The dipole moment μ_z of 1-methylpyrrole from density matrices under an energy cap

1-Methylpyrrole, C₅H₇N, has the SMILES Cn1cccc1, whose order numbers its heavy atoms. Its heavy atoms are held planar, with these (x, y, z) in Å and their images under x → −x: C1 (0, 0.01, 1.88), N2 (0, 0, 0.43), C3 (0, 1.12, −0.37), C4 (0, 0.71, −1.69), C5 (0, −0.71, −1.69), C6 (0, −1.12, −0.37), H on C1 (−0.89, 0.51, 2.27), H on C1 (0, −1.03, 2.24). The other hydrogens lie on the outer bisectors, with C–H = 1.09 Å. π means odd in x. Ĥ is the Coulomb Hamiltonian of 8 π electrons (36 more are frozen) in 7 orbitals: π₁² π₂² π₃² π₄² of Hartree–Fock (RHF) in cc-pVDZ, and the 3 virtual π combinations closest to the STO-3G space. Its rounded integrals define a finite-basis problem, not the continuum one. Energies are in mEh, with totals counted from E(RHF) = −247.857 Eh. The Fock levels are π₁ −630 (36% on C1), π₂ −517, π₃ −328 (33% on N2), π₄ −288, π₅ 292 (31% each on C3 and C6), π₆ 378 and π₇ 635 (49% on H). Percentages are uncertified weights of orbitals on atoms (all H together) and, below, of vectors in excitations i → a of the RHF determinant (only the largest are listed).

ψ is the lowest of 490 ¹A′ states (in Cs), and A is the dipole moment μ_z, Σqz over all charges q, about the centre of nuclear charge (in D). Operators are projected on these states. Enclose ⟨A⟩ in ψ by semidefinite programs over the 665 elements of the one- and two-electron density matrices, given the electron number N, the spin S and an upper bound U on the energy. Bounds are rounded outwards. Widths are taken from the printed bounds; other table entries, intermediate steps and diagnostics use unrounded values.

The one-electron matrix of A has the rounded eigenvalues −12.08, −9.84, −2.99, 0.83, 0.85, 7.11, 7.18, and the frozen electrons add 11.55. Filling the unrounded ones from either end with 4 pairs gives A₋ = −36.7 ≤ A ≤ A₊ = 43.6. Shell by shell, RHF gives 11.551 (frozen electrons) − 2×7.122 (π₁) − 2×3.001 (π₂) + 2×2.899 (π₃) + 2×2.523 (π₄) ≈ 2.15. Every state has ⟨O†O⟩ ≥ 0 for O ~ aa (D), a†a† (Q) and a†a (G), and ⟨O†O + OO†⟩ ≥ 0 for aaa (T1). For O ~ a†a that keep its spin and spatial symmetry, the eigenstate ψ also obeys 21 Brillouin equations ⟨[Ĥ, O]⟩ = 0 (B) and, being the lowest, stability, ⟨[O†, [Ĥ, O]]⟩ ≥ 0 (St). So ⟨A⟩ lies between the extremes of A over all density matrices that pass these tests and have ⟨Ĥ⟩ ≤ U; no gap is needed. With U = −55.06, from full CI, verified dual solutions give these intervals, whose widths are in units of 0.0357, the distance from RHF's 2.1465 to the uncertified true 2.1108:
conditions | largest block | seconds | energy ≥ | ⟨A⟩ | width
D and occupations ≤ 2 | 28 | 0.97 | −1923 | [−36.5, 38.1] | 2100
DQ | 28 | 1.4 | −121 | [−1.7, 6.4] | 230
DQG | 49 | 3.4 | −59.4 | [1.0, 3.2] | 62
DQG + B | 49 | 2.5 | −59.4 | [1.77, 2.52] | 21
DQG + T1 | 112 | 9.3 | −55.82 | [1.68, 2.56] | 25
DQG + T1 + B | 112 | 10 | −55.82 | [1.97, 2.28] | 8.7

B removes 66% of the DQG width. It cannot raise the energy bound, since the relaxed set is closed under orbital rotations. T1 takes the distance from that bound to U from 4.34 to 0.76, for which a square-root law predicts a width of 2.2×√(0.76/4.34) ≈ 0.92; it is 0.88. Keeping occupations between 0 and 2, DQG + B gives [1.68, 2.65] without D, [1.4, 3.2] without Q and [0.3, 4.3] without G.

On states of this N and S, with the squares O†O sorted by O's spin, the DQG certificates read, with rounded multipliers, A − 1.0 ⪰ 0.121(U − Ĥ) + squares, whose mean in ψ includes 50% from singlet G, 16% from singlet Q and 16% from triplet G; and 3.2 − A ⪰ 0.122(U − Ĥ) + squares, whose mean in ψ includes 49% from singlet G, 21% from singlet Q and 16% from triplet G. DQG's extreme one-electron density matrices (uncertified) differ most in:
element | of A | at the minimum | in ψ | at the maximum
π₃–π₅ | 3.23 | −0.101 | −0.005 | 0.084
π₄–π₆ | 2.78 | −0.044 | 0.003 | 0.065
π₃–π₇ | 0.72 | −0.026 | 0.002 | 0.013
π₂–π₇ | 0.84 | −0.020 | 0.001 | 0.017
The minimum has |⟨[Ĥ, O]⟩| = 100 for the rotation of π₃ into π₅, and a violated doublet T1 condition, led by a(π₃) a(π₆) a(π₄). The maximum has |⟨[Ĥ, O]⟩| = 99 for the rotation of π₃ into π₅, and a violated doublet T1 condition, led by a(π₄) a(π₄) a(π₆).

Looser caps give these intervals, beside the extremes over genuine states under the same cap:
cap U | all ¹A′ states (uncertified) | DQG | DQG + B | DQG + B + St
none | – | [−36.7, 43.6] | [−35.6, 43.0] | [−18.3, 22.5]
0 (RHF) | [−1.7, 5.9] | [−1.8, 6.1] | [0.5, 3.9] | [0.5, 3.9]
−53.2 (CISD) | [1.4, 2.8] | [0.8, 3.4] | [1.71, 2.60] | [1.71, 2.60]
−55.06 (full CI) | [2.083, 2.139] | [1.0, 3.2] | [1.77, 2.52] | [1.77, 2.52]

Under the RHF and CISD caps, DQG + B gives a narrower interval than perfect knowledge of which density matrices belong to states would. With no cap, B and St leave 51% of DQG's interval, and B alone 98%. Every interval contains the RHF value, 2.147, so the direction of the correlation shift is not decided. ⟨A⟩ is positive, as DQG is the first to prove.